Is there a gap in a weighted Fredkin chain?

Each site of an infinite chain has the states |u⟩, |d⟩, and H = Σhᵢ, where hᵢ acts on 3 consecutive sites as P₁ + 2P₂, with orthogonal projectors on
P₁: |udu⟩ − |uud⟩
P₂: |dud⟩ − 3|udd⟩
Bound Δ, the infimum of the positive spectrum over all finite defects and domain walls between zero-energy states.

Lower bounds on the levels εₘ are rounded down.

The moves conserve the count N(d). Up to period 3, the repeating patterns on which no term acts are u and d.

On 4 sites, h₁+h₂ splits the strings on which it acts into connected classes:
uuud uudu uduu: [[1,−1,0], [−1,2,−1], [0,−1,1]]/2, eigenvalues 0, 1/2, 3/2
uudd udud: [[23,−11], [−11,7]]/10, characteristic polynomial 5x² − 15x + 2, eigenvalues (15 − √185)/10, (15 + √185)/10
uddu duud dudu: [[18,0,−6], [0,5,−5], [−6,−5,7]]/10, characteristic polynomial x(10x² − 30x + 19), eigenvalues 0, (15 − √35)/10, (15 + √35)/10
uddd dudd ddud: [[9,−3,0], [−3,10,−3], [0,−3,1]]/5, eigenvalues 0, 7/5, 13/5

On 5 sites, h₁+h₂+h₃ has these classes:
uuuud uuudu uuduu uduuu: [[1,−1,0,0], [−1,2,−1,0], [0,−1,2,−1], [0,0,−1,1]]/2, characteristic polynomial x(x − 1)(2x² − 4x + 1), eigenvalues 0, (2 − √2)/2, 1, (2 + √2)/2
uuudd uudud uuddu uduud ududu: [[23,−11,0,0,0], [−11,12,0,−5,0], [0,0,23,0,−11], [0,−5,0,10,−5], [0,0,−11,−5,12]]/10, characteristic polynomial (20x² − 70x + 31)(20x³ − 90x² + 91x − 8), eigenvalues 0.0970, (35 − 11√5)/20, 1.35, (35 + 11√5)/20, …
uuddd ududd uddud duudd dudud: [[23,−11,0,0,0], [−11,25,−6,0,0], [0,−6,20,0,−6], [0,0,0,23,−11], [0,0,−6,−11,9]]/10, eigenvalues 0.128, 1.14, 2.11, 2.98, …
udduu duuud duudu duduu: [[18,0,0,−6], [0,5,−5,0], [0,−5,10,−5], [−6,0,−5,7]]/10, characteristic polynomial x(20x³ − 80x² + 93x − 28), eigenvalues 0, 0.466, 1.42, 2.11
udddu duddu dduud ddudu: [[18,−6,0,0], [−6,20,0,−6], [0,0,5,−5], [0,−6,−5,7]]/10, characteristic polynomial x(50x³ − 250x² + 377x − 172), eigenvalues 0, 0.876, 1.49, 2.63
udddd duddd ddudd dddud: [[9,−3,0,0], [−3,10,−3,0], [0,−3,10,−3], [0,0,−3,1]]/5, characteristic polynomial x(x − 2)(25x² − 100x + 82), eigenvalues 0, (10 − 3√2)/5, 2, (10 + 3√2)/5

Lower bounds. Let εₘ be the least nonzero level of m consecutive terms with open ends. Terms more than 2 apart commute, so their products are ≥ 0, and ‖h‖ ≤ 2. Squaring the block and adding its translates, as Knabe did, then gives Δ ≥ (mεₘ − 2² × 2)/(m − 2), which no length below makes positive. A semidefinite program also looks for a γ for which H² − γH splits into positive m-term pieces and positive distant products, so Δ ≥ γ.
m | largest matrix | εₘ ≥ | in the class of | unknowns in the program | γ | seconds
3 | 5 | 0.0970 | uuudd | 12 | fails (≈ −0.096) | 0.02
4 | 9 | 0.0723 | uuuudd | 54 | none | 0.03
5 | 14 | 0.0564 | uuuuudd | 200 | none | 0.04
6 | 28 | 0.0454 | uuuuuudd | – | not run | 0.02
7 | 48 | 0.0374 | uuuuuuudd | – | not run | 0.04
8 | 90 | 0.0314 | uuuuuuuudd | – | not run | 0.07
9 | 165 | 0.0268 | uuuuuuuuudd | – | not run | 0.2

Upper bounds. H maps a finite defect in such patterns only to other shapes and positions of it, and any positive level among these is at least Δ (z is the Bloch phase per step, tried at ±1). A search of hundreds of defects for low levels gave these examples:
- …ddd u ddd… only hops, in steps of 1. On it 5H = 10 − 3z − 3z⁻¹. At z = 1 this is 4/5.
- …uuu d uuu… only hops, in steps of 1. On it 2H = 2 − z − z⁻¹. Its rank is 0 at z = 1 but 1 at z = −1. So a band rises continuously from zero, as about 0.50 times the squared change in wave number.

Hence Δ = 0, and no block of any length could give a positive bound.